A Delsarte–Yudin test of 9 mutually unbiased bases in dimension 9 as a ground state of 1/r⁴ on ℂP⁸

N = 81 pure states of a system with 9 levels act as classical particles. Unit vectors x and y have the distance r = √(1 − |⟨x,y⟩|²). The energy E sums 1/r⁴ over all 3240 pairs, and E₀ is its minimum. The candidate is 9 of the 10 mutually unbiased bases that are known to exist here.

Bounds are rounded outwards (lower ones down, upper ones up). Unlike other decimals, differences from a bound (also as percentages) use its printed value.

A vector is orthogonal to the 8 others of its basis, and has squared overlap 1/9 with the 72 in other bases.

With t = |⟨x,y⟩|², a pair has f(t) = 1/(1 − t)². The zonal polynomials of ℂP⁸ are P₁ = (9t − 1)/8, P₂ = (55t² − 20t + 1)/36, P₃ = (286t³ − 198t² + 33t − 1)/120, … Decimals are calculated from unrounded values, and then rounded.
t | partners n | f | P₁ | P₂ | P₃
0 | 8 | 1 | −1/8 | 1/36 | −1/120
1/9 | 72 | 81/64 | 0 | −11/729 | 56/10935
So E/N = ½ Σ n f = 793/16. The candidate's structure factors S_k = 1 + Σ n P_k are S₁ = 0, S₂ = 11/81, S₃ = 1582/1215, so it's a 1-design. Any configuration's S_k are sums of squares, and for h = Σ c_k P_k,
2E/N = 81c₀ − h(1) + Σ n (f − h) + Σ_(k≥1) c_k S_k.
A bound needs h ≤ f and c₁, c₂, … ≥ 0.

Interpolating f at its own 0, 1/9, 1/9 gives Newton coefficients 1, 153/64, 1053/256, and h = 209/160 + (1073/352) P₁ + (9477/3520) P₂. It proves E₀/N ≥ 49.379, and misses the candidate by (c₂S₂)/2 ≈ 0.18.

With S₁ = 0 the 80 partners have the mean t = 1/10, so Jensen's inequality suggests a tangent there. At t = 1/10, f = 100/81 and f′ = 2000/729, so the tangent is h = 8300/6561 + (16000/6561) P₁. The slack f − h = (100/729)(t − 1/10)²(29 − 20t)/(1 − t)² is nonnegative on [0, 1). Hence E₀/N ≥ (81c₀ − h(1))/2 = (81 × 8300/6561 − 100/27)/2, and
49.382 ≤ E₀/N ≤ 49.563.

These bounds differ by 0.181, which is 4.8% of the 3.77 saved over random positions. Of the slack, 88.5% comes from t = 0 and 11.5% from t = 1/9. The candidate is not a ground state: numerical descent reaches a verified E/N ≤ 49.519, which is below the candidate's E/N by 0.0435, or 24% of the gap. So 49.382 ≤ E₀/N ≤ 49.519.